H₄³⁺ as an irregular cluster: a lower bound from the local energy of a combination of Slater functions

An electron moves around these fixed nuclei, with positions (x, y, z) in bohr:
  1: charge 1 at (−0.6, 0.8, −0.3)
  2: charge 1 at (−0.8, −0.5, 0.4)
  3: charge 1 at (0.5, −0.7, −0.4)
  4: charge 1 at (1, 0.5, 0.3)
E is the ground-state energy. In atomic units, without the constant repulsion between the nuclei, H = −∇²/2 + V, where V is the sum over the nuclei of −(charge)/(distance from the nucleus). Write Δ for ∇².
A variational calculation with many Gaussians gives E ≈ −2.6342 (computed). The task is to prove a lower bound without a basis set.

Terms that are alike share a coefficient, and are written as sums:
  Σ is over all the nuclei
  Σ_B is over nucleus 2
  Σ_D is over nucleus 4
  Σ_K is over the pair (1, 2), 1.5 apart
  Σ_L is over the pair (3, 4), 1.5 apart
  Σ_M is over the pair (2, 3), 1.5 apart
  Σ_N is over the pair (1, 4), 1.7 apart
  Σ_O is over the pair (1, 3), 1.9 apart
  Σ_P is over the pair (2, 4), 2.1 apart
  Σ_U is over the triple (1, 3, 4)
Inside a sum, a, b and d are the electron's distances from the first, second and third nucleus. So |∇a| = 1 and Δa = 2/a, and c = ∇a·∇b is the cosine of the angle between the directions to the two nuclei. Also r² = x² + y² + z².

For a positive function P, which may have cusps but no kink across a surface, the local energy of φ = P is
  W = Hφ/φ = V − ΔP/(2P).
For any state ψ, integration by parts gives ⟨ψ|H − W|ψ⟩ = ∫|∇ψ − ψ∇φ/φ|²/2 ≥ 0, so E ≥ inf W (Barta's inequality). If P is a linear combination of fixed functions, W ≥ a given bound is one linear constraint on the coefficients for each point, so the best bound comes from linear programs, and needs no integrals. Only a few constraints are active. Adding a multiple of f to P changes W at the rate ((V − W)f − Δf/2)/P. The sum of these rates, weighted by the active constraints' Lagrange multipliers, is the rate at which the best bound starts to change, so it gives the coefficient's sign. The exception is an f that outgrows P far away, as a negative coefficient would then make P negative. Limits are for ε → 0⁺. Where W diverges, the constraint is that its leading coefficient is not negative, and the rates are those of that coefficient. The rates use the printed coefficients. Multipliers and optimized values are only computed. The multipliers add up to 1, apart from those where W diverges, and negligible ones are left out. “Proved” means that P > 0 and W ≥ the bound were verified for all configurations by interval arithmetic on boxes, with 1/r as a coordinate far away, and with each pole bounded through its coefficient. Proved bounds are rounded down, and the gaps and their percentages come from the bounds and E as printed.

Far away, W tends to −k²/2 if P falls off as exp(−kr), so the bound can only approach E if k ≤ √(−2E) ≈ 2.30. Start with equal orbitals on all the nuclei, P = Σ(exp(−2a)). At a nucleus, W has a pole with coefficient 2/P minus the charge. For one nucleus of each kind:
  nucleus 1: P ≈ 1.106, coefficient 0.808
  nucleus 2: P ≈ 1.113, coefficient 0.797
  nucleus 3: P ≈ 1.122, coefficient 0.783
  nucleus 4: P ≈ 1.099, coefficient 0.820
No pole is negative, and E ≥ −3.91 is proved, which leaves a gap of 1.3 to the computed E. W is lowest at (0, 0, 0), 0.95 from nucleus 3, which is constraint (1).

Each new term comes from a scan of simple ones, with exponents and constants sized from the variational calculation. Every candidate in turn is added, with all the coefficients roughly optimized, and is set aside if that fails or makes them very large. One of the rest is picked by how close its bound comes to the computed E, with a penalty for a long formula. The other candidates shown are sampled afterwards, favouring those that gain, but leaving out any that beat it or nearly tie. Pairs of the candidates shown are tried too, though some may be skipped. A pair is kept only if it looks clearly better than those tried that include the term picked and have no tiny coefficient. The search also tries dropping a term that it added earlier. These tries are reported only when they are adopted.

Round 1. About 220 candidates are tried for a term βf, including these:
  f = Σ_M(a² exp(−2b)), Δf = Σ_M((6 − 4a²/b + 4a² − 8ac) exp(−2b)). It outgrows P far away, so β ≥ 0.
  f = Σ_K(exp(−a − b)), Δf = Σ_K((−2/a − 2/b + 2 + 2c) exp(−a − b)).
  f = Σ_N(exp(−a − b)/(a + b)), Δf = Σ_N((−2/(a(a + b)) − 2/(b(a + b)) + 2(1 + c)/(a + b) − 2/(a(a + b)²) − 2/(b(a + b)²) + 4(1 + c)/(a + b)² + 4(1 + c)/(a + b)³) exp(−a − b)).
  f = Σ_K(exp(−2a)/(1 + b)), Δf = Σ_K((−4/(a(1 + b)) + 4/(1 + b) − 2/(b(1 + b)²) + 4c/(1 + b)² + 2/(1 + b)³) exp(−2a)).
  f = exp(−3√(3 + r²)), Δf = (9r²/(3 + r²) + 3r²/((3 + r²)√(3 + r²)) − 9/√(3 + r²)) exp(−3√(3 + r²)).
With all the coefficients optimized again:
  f | rate at (1) | best β | bound
  Σ_M(a² exp(−2b)) | −1.1 | no gain (meaning under about 1% of what is left to gain)
  Σ_K(exp(−a − b)) | 0.26 | 2.9 | −3.76
  Σ_N(exp(−a − b)/(a + b)) | 0.094 | 2.4 | −3.83
  Σ_K(exp(−2a)/(1 + b)) | 0.030 | no gain
  exp(−3√(3 + r²)) | 0.029 | 140 | −3.00
Keep exp(−3√(3 + r²)), so that P = Σ(exp(−2a)) + β exp(−3√(3 + r²)).
With β = 140, E ≥ −3.01 is proved, which leaves a gap of 0.38.
At the optimum, the active constraints are:
  (1) (1, −0.1, −0.1), 0.72 from nucleus 4: multiplier 0.63
  (2) (−0.3, 1, 2.3), 2.4 from nucleus 4: multiplier 0.37

Round 2. About 220 candidates are tried for a term γf, including these:
  f = Σ_U((a + b + d) exp(−0.67a − 0.67b − 0.67d)).
  f = Σ_P((a + b) exp(−a − b)), Δf = Σ_P((2/a + 2/b − 8 − 2a/b − 2b/a + 2a + 2b − 4c + 2ac + 2bc) exp(−a − b)). It outgrows P far away, so γ ≥ 0.
  f = Σ_P(exp(−0.4a − 1.6b)), Δf = Σ_P((−0.8/a − 3.2/b + 0.16(17 + 8c)) exp(−0.4a − 1.6b)).
  f = y² exp(−2√(1 + r²))/(1 + r²), Δf = (2/(1 + r²) − 14y²/((1 + r²)√(1 + r²)) − 14y²/(1 + r²)² + 4r²y²/(1 + r²)² + 10r²y²/((1 + r²)²√(1 + r²)) + 8r²y²/(1 + r²)³) exp(−2√(1 + r²)).
  f = Σ_P((b² − a²) exp(−3b)), Δf = Σ_P((6a²/b − 18b − 9a² + 12ac + 9b²) exp(−3b)).
With all the coefficients optimized again:
  f | rates at (1), (2) | weighted sum | best γ | bound
  Σ_U((a + b + d) exp(−0.67a − 0.67b − 0.67d)) | 0.20, 0.82 | 0.43 | 0.34 | −2.95
  Σ_P((a + b) exp(−a − b)) | 0.071, 1.2 | 0.49 | 0.31 | −2.96
  Σ_P(exp(−0.4a − 1.6b)) | 0.080, 0.11 | 0.091 | 0.70 | −2.98
  y² exp(−2√(1 + r²))/(1 + r²) | −0.034, 0.0039 | −0.020 | −0.75 | −2.99
  Σ_P((b² − a²) exp(−3b)) | 1.1, 0.10 | 0.73 | 0.076 | −2.97
Keep Σ_U((a + b + d) exp(−0.67a − 0.67b − 0.67d)), so that P = Σ(exp(−2a)) + β exp(−3√(3 + r²)) + γ Σ_U((a + b + d) exp(−0.67a − 0.67b − 0.67d)).
With γ = 0.3 and β = 160, E ≥ −2.95 is proved, which leaves a gap of 0.32.
At the optimum, the active constraints are:
  (1) (0.89, 0.07, 0.02), 0.52 from nucleus 4: multiplier 0.88
  (2) (−0.6, −0.3, 0.2), 0.35 from nucleus 2: multiplier 0.12

Round 3. So far k = 2. Try other values in P = Σ(exp(−ka)) + β exp(−3√(3 + r²)) + γ Σ_U((a + b + d) exp(−ka/3 − kb/3 − kd/3)), with k/3 rounded up to two digits, optimizing the coefficients for each:
  k = 1.6: −3.04
  k = 1.8: −2.97
  k = 1.9: −2.96
  k = 2: −2.95
  k = 2.1: −2.96
  k = 2.2: −3.01
So k stays at 2.

Round 4. About 220 candidates are tried for a term δf, including these:
  f = Σ_O(a exp(−2b)), Δf = Σ_O((2/a − 4a/b + 4a − 4c) exp(−2b)). It outgrows P far away, so δ ≥ 0.
  f = Σ_D(exp(−6a)), Δf = Σ_D((36 − 12/a) exp(−6a)).
  f = Σ_D(exp(−3a)), Δf = Σ_D((9 − 6/a) exp(−3a)).
  f = x² exp(−2√(1 + r²))/(1 + r²), Δf = (2/(1 + r²) − 14x²/((1 + r²)√(1 + r²)) − 14x²/(1 + r²)² + 4r²x²/(1 + r²)² + 10r²x²/((1 + r²)²√(1 + r²)) + 8r²x²/(1 + r²)³) exp(−2√(1 + r²)).
  f = Σ_P(exp(−2b)/(1 + a)), Δf = Σ_P((−4/(b(1 + a)) + 4/(1 + a) − 2/(a(1 + a)²) + 4c/(1 + a)² + 2/(1 + a)³) exp(−2b)).
With all the coefficients optimized again:
  f | rates at (1), (2) | weighted sum | best δ | bound
  Σ_O(a exp(−2b)) | −0.28, −0.22 | −0.27 | no gain
  Σ_D(exp(−6a)) | −0.29, −0.00027 | −0.26 | −0.10 | −2.93
  Σ_D(exp(−3a)) | 0.014, −0.017 | 0.010 | no gain
  x² exp(−2√(1 + r²))/(1 + r²) | 0.085, 0.042 | 0.080 | 0.90 | −2.88
  Σ_P(exp(−2b)/(1 + a)) | 0.11, −0.0043 | 0.096 | 0.18 | −2.94
Keep x² exp(−2√(1 + r²))/(1 + r²), so that P = Σ(exp(−2a)) + β exp(−3√(3 + r²)) + γ Σ_U((a + b + d) exp(−0.67a − 0.67b − 0.67d)) + δx² exp(−2√(1 + r²))/(1 + r²).
With δ = 0.9, γ = 0.2 and β = 140, E ≥ −2.89 is proved, which leaves a gap of 0.26.
At the optimum, the active constraints are:
  (1) (0.28, −0.51, −0.2), 0.35 from nucleus 3: multiplier 0.4
  (2) (−0.2, −1, 0), 0.86 from nucleus 3: multiplier 0.29
  (3) (1, −0.1, −0.1), 0.72 from nucleus 4: multiplier 0.22
  (4) (0.4, −1.2, 2), 2.1 from nucleus 2: multiplier 0.09

Round 5. About 220 candidates are tried for a term ηf, including these:
  f = Σ_K((a² − b²) exp(−3a)), Δf = Σ_K((−18a + 6b²/a + 9a² − 9b² + 12bc) exp(−3a)).
  f = Σ_M(exp(−a − b)), Δf = Σ_M((−2/a − 2/b + 2 + 2c) exp(−a − b)).
  f = Σ_P((a + b)² exp(−a − b)), Δf = Σ_P((4(a + b)/a − 2(a + b)²/a + 4(a + b)/b − 2(a + b)²/b + 4(1 + c) − 8(1 + c)(a + b) + 2(1 + c)(a + b)²) exp(−a − b)). It outgrows P far away, so η ≥ 0.
  f = Σ_M(exp(−1.5a − 1.5b)), Δf = Σ_M((−3/a − 3/b + 4.5 + 4.5c) exp(−1.5a − 1.5b)).
With all the coefficients optimized again:
  f | rates at (1), (2), (3), (4) | weighted sum | best η | bound
  Σ_K((a² − b²) exp(−3a)) | 0.0094, −0.0058, 0.018, −0.0064 | 0.0055 | no gain
  Σ_M(exp(−a − b)) | 0.20, 0.32, −0.047, 0.068 | 0.17 | 0.20 | −2.855
  Σ_P((a + b)² exp(−a − b)) | −0.61, 0.12, −0.045, 5.2 | 0.25 | no gain
  Σ_M(exp(−1.5a − 1.5b)) | 0.20, 0.19, −0.033, −0.025 | 0.13 | 0.32 | −2.859
Keep Σ_M(exp(−a − b)), so that P = Σ(exp(−2a)) + β exp(−3√(3 + r²)) + γ Σ_U((a + b + d) exp(−0.67a − 0.67b − 0.67d)) + δx² exp(−2√(1 + r²))/(1 + r²) + η Σ_M(exp(−a − b)).
With η = 0.2, δ = 1.3, γ = 0.24 and β = 130, E ≥ −2.86 is proved, which leaves a gap of 0.23.
At the optimum, the active constraints are:
  (1) (−0.27, 0.58, −0.15), 0.42 from nucleus 1: multiplier 0.42
  (2) (0.27, −0.47, −0.21), 0.38 from nucleus 3: multiplier 0.24
  (3) (1, −0.1, 0), 0.67 from nucleus 4: multiplier 0.23
  (4) (−0.3, 0.4, 2.2), 2.1 from nucleus 2: multiplier 0.11

Round 6. About 220 candidates are tried for a term ζf, including these:
  f = Σ_O(ab exp(−1.5a − 1.5b)), Δf = Σ_O((2a/b + 2b/a − 6a − 6b + 2c + 4.5ab − 3ac − 3bc + 4.5abc) exp(−1.5a − 1.5b)).
  f = Σ_L(exp(−2a − b)), Δf = Σ_L((−4/a − 2/b + 5 + 4c) exp(−2a − b)).
  f = Σ_B(a³ exp(−2a)), Δf = Σ_B((12a − 16a² + 4a³) exp(−2a)). It outgrows P far away, so ζ ≥ 0.
  f = Σ_N(a² exp(−2b)), Δf = Σ_N((6 − 4a²/b + 4a² − 8ac) exp(−2b)). It outgrows P far away, so ζ ≥ 0.
  f = Σ_N(exp(−2a − b)), Δf = Σ_N((−4/a − 2/b + 5 + 4c) exp(−2a − b)).
With all the coefficients optimized again:
  f | rates at (1), (2), (3), (4) | weighted sum | best ζ | bound
  Σ_O(ab exp(−1.5a − 1.5b)) | −0.041, −0.064, 0.0077, −0.0032 | −0.031 | −0.96 | −2.838
  Σ_L(exp(−2a − b)) | −0.031, 0.20, 0.19, −0.0075 | 0.078 | 0.046 | −2.853
  Σ_B(a³ exp(−2a)) | −0.14, −0.17, −0.048, 3.3 | 0.25 | no gain
  Σ_N(a² exp(−2b)) | −0.27, −0.39, 0.044, 0.71 | −0.12 | no gain
  Σ_N(exp(−2a − b)) | 0.28, −0.027, −0.020, −0.013 | 0.11 | 0.86 | −2.819
Keep Σ_N(exp(−2a − b)), so that P = Σ(exp(−2a)) + β exp(−3√(3 + r²)) + γ Σ_U((a + b + d) exp(−0.67a − 0.67b − 0.67d)) + δx² exp(−2√(1 + r²))/(1 + r²) + η Σ_M(exp(−a − b)) + ζ Σ_N(exp(−2a − b)).
With ζ = 0.9, η = 1.2, δ = 3, γ = 0.4 and β = 120, E ≥ −2.822 is proved, which leaves a gap of 0.19.

In all, P = Σ(exp(−2a)) + 120 exp(−3√(3 + r²)) + 0.4 Σ_U((a + b + d) exp(−0.67a − 0.67b − 0.67d)) + 3x² exp(−2√(1 + r²))/(1 + r²) + 1.2 Σ_M(exp(−a − b)) + 0.9 Σ_N(exp(−2a − b))
gives E ≥ −2.822. The gap is 7.1% of the binding energy, −E.